A lower bound from overlapping impurity models for a 2×6 ladder in the Hubbard model

The 12 sites have one orbital each, and the 16 bonds are 1–2–3–4–5–6, 7–8–9–10–11–12, 1–7, 2–8, 3–9, 4–10, 5–11 and 6–12. The Hamiltonian is H = −t Σ hᵢⱼ + Σ εᵢnᵢ + U Σ nᵢ↑nᵢ↓, where hᵢⱼ = Σσ (c†ᵢσ cⱼσ + h.c.) hops along a bond. Here t = 1 and U = 4, so energies are in units of t. The site energy εᵢ is 2 on sites 3, 4, 9 and 10, and 0 elsewhere.

We bound E₀, the lowest energy of this finite lattice model with 10 electrons, by writing H as small impurity models plus free electrons.

Bounds are rounded outwards (lower ones down, upper ones up). Gaps and their percentages come from the printed numbers.

The one-electron levels are −2.247, −2.128, −0.555, −0.247, −0.202, −0.128, 0.802, 1.445, 1.798, 2.330, 2.802 and 4.330, so 10 free electrons close a shell below a gap of 0.074. The best determinant found, which breaks spin symmetry with |n↑ − n↓| up to 0.80, gives −3.772 and a Lanczos vector of spin 0 over 627,264 determinants gives E₀ ≤ −4.761. The difference, 0.989, serves as the correlation energy.

Let P be the spin-summed density matrix of free electrons at a temperature τ. For τ = 0.7, the best of seven tried for single sites, the chemical potential is 0.10 and the occupations, each rounded from its full value, are 1.93, 1.92, 1.44, 1.25, 1.21, 1.16, 0.54, 0.26, 0.16, 0.08, 0.04 and under 0.01. In P, site i is tied to just one other orbital, its bath fᵢ ∝ Σ Pᵢⱼcⱼ over j ≠ i. Since 4n↑n↓ = 2(n − 1)² + 2(n − 1), we take from H, for each site, the two-orbital piece 2(nᵢ − 1)² − vΣσ(c†ᵢσfᵢσ + h.c.) + a(nᵢ − 1) + b(Σσ f†ᵢσfᵢσ − 1), with fᵢ normalized. What remains has no interaction, and the lowest energies of all the parts add up to a lower bound, although the fᵢ overlap. A piece's lowest energy is taken over all electron numbers. Below, fᵢ is row i of 100P, rounded and without its smallest entries, for the first of the equivalent sites; v, a and b are tuned; and the slack is the piece's mean in the symmetry-averaged trial state less its bound.

sites | fᵢ ∝ | v | a | b | energy ≥ | slack
1, 6, 7, 12 | 46c₇ + 43c₂ − 10c₉ − 5c₈ − 4c₁₀ + 3c₃ − 2c₄ | 0.47 | 0.85 | 0.18 | −0.3995 | 0.129
2, 5, 8, 11 | 43c₁ + 37c₈ + 36c₃ + 11c₉ + 6c₄ − 5c₇ − 3c₁₁ − 2c₅ − 2c₁₀ | 0.48 | 0.72 | 0.26 | −0.3989 | 0.175
3, 4, 9, 10 | 36c₂ + 24c₄ + 23c₉ + 15c₁₀ + 11c₈ − 10c₇ + 6c₅ − 4c₁₂ + 3c₁ − 2c₆ − 2c₁₁ | 0.44 | 2 | 0.23 | −0.5720 | 0.122

The 12 pieces add up to at least −5.4816. H's one-body matrix less theirs has eigenvalues e = −2.383, −2.089, −1.186, −0.839, −0.836, −0.834, −0.832, −0.808, −0.646, −0.242, 0.112 and 1.624, and the remainder is Σ e(n − 1) over those orbitals, plus Σεᵢ + (U/2)(10 − 12) = 4. With 10 electrons Σ e(n − 1) is at least −5.708, so E₀ ≥ 4 − 5.708 − 5.4816 = −7.1896. The 12 pieces' slacks add up to 1.704, which is 70% of the 2.4286 between this and the upper bound.

With P unrounded, τ sets how far the baths reach. A piece can also be a bond with its baths (orthogonalized to it and each other), any one-body terms and tuned shares of U. Each bound is found and verified in about 0.06 s for sites and 0.4 s for bonds, and gaps are shares of the correlation energy.

τ | neighbours' share of Σ Pᵢⱼ², i ≠ j | E₀ ≥ from 12 sites | gap | E₀ ≥ from 16 bonds | gap
0.1 | 79% | −7.926 | 320% | −6.512 | 177%
0.2 | 82% | −7.620 | 289% | −6.271 | 153%
0.3 | 84% | −7.509 | 278% | −6.115 | 137%
0.5 | 90% | −7.275 | 254% | −5.870 | 112%
0.7 | 93% | −7.158 | 242% | −5.715 | 96%
1 | 96% | −7.161 | 243% | −5.622 | 87%
2 | 99% | −7.279 | 255% | −5.737 | 99%

At τ = 1, the 28 connected triples with their baths (up to six orbitals, 29 s) give E₀ ≥ −5.271, a gap of 52%. Without baths, the bounds and gaps are −10.523 (583%) for sites, −9.024 (431%) for bonds, −7.754 (303%) for triples and −6.339 (160%) for connected sets of four. At best, −5.271 ≤ E₀ ≤ −4.761. At other U, the best of those temperatures give:

U | best determinant | E₀ ≤ | τ | E₀ ≥ from sites | gap | τ | E₀ ≥ from bonds | gap
0.5 | −9.552 | −9.607 | 0.1 | −9.957 | 636% | 0.3 | −9.736 | 235%
1 | −8.429 | −8.589 | 0.2 | −9.268 | 424% | 0.3 | −8.908 | 199%
2 | −6.435 | −6.914 | 0.5 | −8.300 | 289% | 0.7 | −7.573 | 138%
8 | −1.353 | −2.734 | 2 | −5.759 | 219% | 1 | −3.959 | 89%